Relaxation rate of a kinetically constrained spin chain

In equilibrium the sites of an infinite chain independently hold 0 or 1, with probabilities 1/4 and 3/4. Site i is redrawn at rate 1 in the surroundings 0·00, 0·01, 0·11, 1·11 (the dot is site i), and is frozen otherwise. Bound the generator's gap Δ.

All bounds are rounded outwards (lower ones down, upper ones up). The percentage width comes from the printed bounds.

Minus the generator is H = Σhᵢ, where hᵢ = g(1 − average over site i), and the rate g depends on the context, which is written with a dot for that site. A site with 11 on its right is always mobile, so that string can spread to free any site, and only constants are invariant.

On 2 free sites (in parentheses) between fixed ones, the nonzero blocks of H are
0(00,01,10)00 (and 1 more with this spectrum): [[6,−3,−3], [−1,1,0], [−1,0,1]]/4, eigenvalues 0, 1/4, 7/4
0(00,10)10 (and 4 more with this spectrum): [[3,−3], [−1,1]]/4, eigenvalues 0, 1
0(00,01,10,11)11: [[6,−3,−3,0], [−1,4,0,−3], [−1,0,4,−3], [0,−1,−1,2]]/4, eigenvalues 0, 1 (×2), 2
1(00,01,10,11)11: [[3,−3,0,0], [−1,4,0,−3], [0,0,3,−3], [0,−1,−1,2]]/4, eigenvalues 0, 1/2, 1, 3/2

On 3 free sites, the slowest blocks of H are
0(000,001,010,100,101)00 (and 1 more with this spectrum): [[9,−3,−3,−3,0], [−1,4,0,0,−3], [−1,0,1,0,0], [−1,0,0,4,−3], [0,−1,0,−1,2]]/4, characteristic polynomial x(x − 1)(32x³ − 128x² + 124x − 19), eigenvalues 0, 0.188, 1, 1.22, 2.59
0(000,010,100)10 (and 2 more with this spectrum): [[6,−3,−3], [−1,1,0], [−1,0,1]]/4, eigenvalues 0, 1/4, 7/4
1(000,001,010,011,100,101,110,111)11: [[6,−3,−3,0,0,0,0,0], [−1,4,0,−3,0,0,0,0], [−1,0,4,−3,0,0,0,0], [0,−1,−1,5,0,0,0,−3], [0,0,0,0,3,−3,0,0], [0,0,0,0,−1,4,0,−3], [0,0,0,0,0,0,3,−3], [0,0,0,−1,0,−1,−1,3]]/4, characteristic polynomial x(x − 1)²(16x² − 32x + 9)(16x³ − 64x² + 75x − 24), eigenvalues 0, (4 − √7)/4, 0.523, 1 (×2), 1.35, …
1(001,011,101,111)10: [[3,−3,0,0], [−1,4,0,−3], [0,0,3,−3], [0,−1,−1,2]]/4, eigenvalues 0, 1/2, 1, 3/2

Upper bounds. A test function Σₓe^(ikx)uₓ gives Δ ≤ f/S, its Dirichlet form over its variance, per site. Below, [w] is 1 where the string w occurs and 0 elsewhere. For u = [110] at k = π/2, f sums probability × rate × |change|² over one direction of each move that contributes: 11(1→0)11 243/1024 × 1/4 × 1. S is the Fourier sum of the covariances at all distances, and both come from unrounded values. The best few distinct bounds from each length of string, with k the best multiple of π/2 or π/3 for each u:
u | mean | covariance at distance 0, 1, … | k | S | f | Δ ≤
[0] | 1/4 | 3/16 | 0 | 3/16 | 15/128 | 5/8
[00] | 1/16 | 15/256, 3/256 | π | 9/256 | 27/1024 | 3/4
[10] | 3/16 | 39/256, −9/256 | π | 57/256 | 93/1024 | 31/76
[010] | 3/64 | 183/4096, −9/4096, 27/4096 | π | 255/4096 | 129/4096 | 43/85
[110] | 9/64 | 495/4096, −81/4096, −81/4096 | π/2 | 657/4096 | 243/4096 | 27/73
[1110] | 27/256 | 0.0943, −729/65536, −729/65536, −729/65536 | 2π/3 | 6183/65536 | 1593/32768 | 118/229
[11010] | 27/1024 | 0.0257, −0.000695, −0.000695, −0.000695, … | π/3 | 14553/524288 | 1161/65536 | 344/539
[110010] | 27/4096 | 0.00655, −0.0000435, −0.0000435, −0.0000435, … | π | 0.00664 | 0.00443 | 0.668
Optimizing u on 2, 3, 7, 9 sites (2, 4, 64, 256 parameters, 0.4 s) gives Δ ≤ 0.357, 0.284, 0.154, 0.132 at k = π, π, 11π/16, 11π/16.

Lower bounds. Let εₘ be the least nonzero level of m consecutive terms with the worst fixed boundary. Terms more than 2 apart commute, so their products are ≥ 0, and ‖h‖ ≤ 1. Squaring the block and adding its translates, as Knabe did, then gives Δ ≥ (mεₘ − 2²)/(m − 2), which no length below makes positive. More flexibly, a semidefinite program makes Σᵢⱼhᵢhⱼ/(m − |i − j|) − γΣhᵢ/m + Y⊗1 − 1⊗Y ≥ 0 on the block, where Y acts on the excited states of m − 1 terms, within each class of strings that they connect. Over all translates Y cancels and only distant products are missing, so H² ≥ γH and Δ ≥ γ.
m | largest matrix | εₘ ≥ | that boundary | unknowns in Y | γ | seconds
3 | 8 | 0.1879 | 0…00 | 23 | fails (≈ −0.22) | 0.04
4 | 16 | 0.1591 | 0…00 | 104 | fails (≈ −0.039) | 0.07
5 | 32 | 0.1402 | 0…00 | 426 | 0.0400 | 0.3
6 | 64 | 0.1283 | 0…00 | 1693 | 0.0590 | 2
7 | 128 | 0.1200 | 0…00 | 6662 | 0.0688 | 56
8 | 256 | 0.1141 | 0…00 | – | not run | 0.1
9 | 512 | 0.1096 | 0…00 | – | not run | 0.5

What mattered at m = 6. Each version of that inequality is limited by a worst block state (uncertified), whose products at distance 0, 1, … add up to about the best γ, in units of its energy. With Y = 0 it has 18, 14, 26, 21, 13, 8% of its energy on successive terms, whereas Y forces equal shares.
version | % of its energy in the leading contexts | products by distance | γ
Y = 0 | 1·11: 74, 0·11: 25, 0·01: 1, the rest: <1 | 1.000, −0.388, −0.782, 0.052, 0.018, 0.002 | none
no products beyond distance 2 | 1·11: 75, 0·11: 24, 0·01: 1, the rest: <1 | 1.000, −0.360, −0.746 | none
full | 1·11: 71, 0·11: 28, 0·01: 1, the rest: <1 | 1.0000, −0.3298, −0.6858, 0.0490, 0.0209, 0.0047 | 0.0590

So 0.0688 ≤ Δ ≤ 0.132, a width of 48% of the upper bound.